Bounds on ground-state correlations in the t–J–V model on a chain with four-rings and five sites per cell at n = 4/5

Spin-½ electrons move on an infinite one-dimensional lattice with sites A, B, C, D and E in each cell, and the operators c are projected so that no site is doubly occupied. Each cell's bonds, with the far end's cell offset in brackets, are of four types:
  α: A–B, A–C
  β: B–D, B–E, C–D, C–E
  γ: A–A(1)
  δ: B–C(1)
Coordination numbers are 4 for A, B and C, and 2 for D and E.

  H = Σ_bonds [−t T_ij + V n_i n_j + J(S_i·S_j − (1/4) n_i n_j)],

with T_ij = Σ_σ (c†_iσ c_jσ + h.c.), n_i = n_i↑ + n_i↓ and S_i the spin at i. Here t = 1, V = 3 and J = 0.4. There are n = 4/5 electrons per site, or 4 per cell, and e is the ground-state energy per site. What can be proved about ⟨n(B0) n(D0)⟩ and ⟨T(A0,B0)⟩ and about other local means, in any ground state averaged over the translations and point symmetries of H? Sites are named by position, so B1 is site B of cell 1.

Bounds and proved ranges are rounded outwards (lower ends down, upper ends up), and a tiny safety margin can shift even round values. Percentages and ratios come from the printed numbers.

Averaging also over spin rotations changes none of the means bounded here. The state's expectation values (moments) have the given density, and obey four more kinds of constraint. Minimizing and maximizing a mean over all symmetric moments that do so is a semidefinite program, whose dual certifies the range.

Positivity: ⟨O†O⟩ ≥ 0 for every O on one bond, and for all linear combinations of the following. Operators are taken from windows: those of radius 0 to 3, counted in bonds, around the sites B0 C1 hold 2, 8, 12 and 18 sites. The largest supplies c_i. That of radius 1 supplies S_i; n_i; c†_i c_j; c_i c_j; ñ_i c_j; S_i c_j; S_i S_j. Here a pair i, j is a bond; ñ_i = n_i − 2/3. Adjoints and all spin components are included. Positivity is also imposed for all O on the sites A0 B0 D0 A1 C1. These involve 785 moments and give e ≥ 1.790.

Energy: a ground state lies below every trial state. Uncorrelated sites, filled at random, have energy 2.9696. A Fermi sea with one fixed spin direction on each site in a doubled cell (hardly any net spin, densities that differ by up to 0.54 on equivalent sites) gives e ≤ 2.002. Matrix-product states of bond dimension 16, 40 and 100 give e ≤ 1.910, 1.903 and 1.902, the last with Sᶻ = 1/2 per cell. So the moments' energy is held below 1.902.

Stationarity: ⟨[H, O]⟩ = 0 for every number-conserving O. A search among O of low degree gave seven independent equations with no new moments, raising the bound to 1.794. Of two simple examples, the one most violated without stationarity follows. We write S_ij = ½ c†_i σ c_j + h.c. (σ being the Pauli matrices).
O = Σ_σ c†_iσ c_jσ − h.c., with i = B1, j = A1, gives after merging equivalent terms
  −2⟨n(A1)⟩ + 2⟨n(B1)⟩ − 2⟨T(A1,D1)⟩ + ⟨T(B1,C1)⟩ + ⟨T(A0,B1)⟩ − 0.5⟨n(A1) T(B1,C1)⟩ − 2.9⟨n(B1) T(A1,C1)⟩ + 2⟨S(A1)·S(B1,C1)⟩ − 0.4⟨S(B1)·S(A1,C1)⟩ + ⟨n(B1) T(A1,D1)⟩ + 5.8⟨n(D1) T(A1,B1)⟩ − 4⟨S(B1)·S(A1,D1)⟩ + 0.8⟨S(D1)·S(A1,B1)⟩ − 0.5⟨n(A1) T(B1,A2)⟩ − 2.9⟨n(A2) T(A1,B1)⟩ + 2⟨S(A1)·S(B1,A2)⟩ − 0.4⟨S(A2)·S(A1,B1)⟩ + 0.5⟨n(B1) T(A1,C2)⟩ + 2.9⟨n(C2) T(A1,B1)⟩ − 2⟨S(B1)·S(A1,C2)⟩ + 0.4⟨S(C2)·S(A1,B1)⟩ − 2.9⟨n(A0) T(A1,B1)⟩ − 0.5⟨n(A1) T(A0,B1)⟩ − 0.4⟨S(A0)·S(A1,B1)⟩ + 2⟨S(A1)·S(A0,B1)⟩ = 0.
Without stationarity, the moments found at the lowest and highest ⟨n(B0) n(D0)⟩ make it −1.04 and 2.12.

Stability: the state is a ground state of H − μN for some chemical potential μ, so ⟨O†[H − μN, O]⟩ ≥ 0. This is imposed for linear combinations of one-site operators from the window of radius 1. Since μ is unknown, they have to conserve N. For Hermitian O it is the sum rule ⟨[O, [H, O]]⟩ ≥ 0:
  O = n(B0) gives ⟨T(A0,B0)⟩ + 2⟨T(B0,D0)⟩ + ⟨T(B0,C1)⟩ ≥ 0;
  O = Sᶻ(B0) gives 0.25⟨T(A0,B0)⟩ − (4/15)⟨S(A0)·S(B0)⟩ + 0.5⟨T(B0,D0)⟩ − (8/15)⟨S(B0)·S(D0)⟩ + 0.25⟨T(B0,C1)⟩ − (4/15)⟨S(B0)·S(C1)⟩ ≥ 0.

The table has the proved ranges as constraints are added, and then as some are weakened again.
constraints | ⟨n(B0) n(D0)⟩ | ⟨T(A0,B0)⟩ | seconds
single bonds and energy | 0.499 to 0.870 | −0.453 to 0.708 | <0.1
positivity and energy | 0.500 to 0.769 | −0.013 to 0.679 | 4
+ stationarity | 0.502 to 0.749 | −0.007 to 0.666 | 4
+ stability | 0.502 to 0.749 | −0.007 to 0.666 | 5
all four, with the mean-field ceiling 2.002 | 0.500 to 0.785 | −0.147 to 0.689 | 4
no energy ceiling | 0.499 to 0.962 | −0.187 to 0.702 | 4
no energy ceiling and no stability | 0.499 to 0.980 | −0.696 to 0.702 | 4
For ⟨n(B0) n(D0)⟩, stationarity narrows the range by 8.2%. With no ceiling it is 1.9 times as wide. For ⟨T(A0,B0)⟩, stationarity narrows the range by 2.7%. With no ceiling it is 1.3 times as wide, and there stability cuts 36% of the range.

With all constraints, the proved ranges are these, beside uncertified values.
mean | bonds apart | proved range | best trial state | mean field
⟨n(D0)⟩ | 0 | 0.929 to 1.000 | 0.988 | 0.988
⟨n(B0)⟩ | 0 | 0.513 to 0.768 | 0.577 | 0.560
⟨n(A0)⟩ | 0 | 0.503 to 0.996 | 0.870 | 0.904
⟨T(A0,B0)⟩ | 1 | −0.007 to 0.666 | 0.297 | 0.261
⟨T(B0,C1)⟩ | 1 | −0.194 to 0.968 | 0.788 | 0.695
⟨T(B0,D0)⟩ | 1 | −0.001 to 0.258 | 0.098 | 0.091
⟨T(A0,A1)⟩ | 1 | −0.284 to 0.738 | 0.093 | 0.000
⟨S(A0)·S(A1)⟩ | 1 | −0.738 to 0.224 | −0.317 | −0.204
⟨S(B0)·S(C1)⟩ | 1 | −0.381 to 0.131 | −0.015 | 0.030
⟨S(A0)·S(B0)⟩ | 1 | −0.346 to 0.117 | −0.022 | −0.070
⟨S(B0)·S(D0)⟩ | 1 | −0.367 to 0.120 | −0.216 | −0.068
⟨S(A0)·S(D0)⟩ | 2 | −0.632 to 0.239 | 0.005 | 0.223
⟨n(B0) n(D0)⟩ | 1 | 0.502 to 0.749 | 0.567 | 0.549
⟨n(A0) n(B0)⟩ | 1 | 0.275 to 0.542 | 0.461 | 0.472
⟨n(A0) n(A1)⟩ | 1 | 0.063 to 0.992 | 0.748 | 0.818
⟨n(B0) n(C1)⟩ | 1 | 0.028 to 0.574 | 0.156 | 0.119

The sign of the spin correlation is left open for ⟨S(A0)·S(A1)⟩, ⟨S(B0)·S(C1)⟩, ⟨S(A0)·S(B0)⟩, ⟨S(B0)·S(D0)⟩ and ⟨S(A0)·S(D0)⟩. The ranges prove, for instance, ⟨n(D0)⟩ > ⟨n(B0)⟩. They exclude none of the mean-field values. The energy itself is known to 10% of the 1.068 gained over the uncorrelated sites: 1.794 ≤ e ≤ 1.902.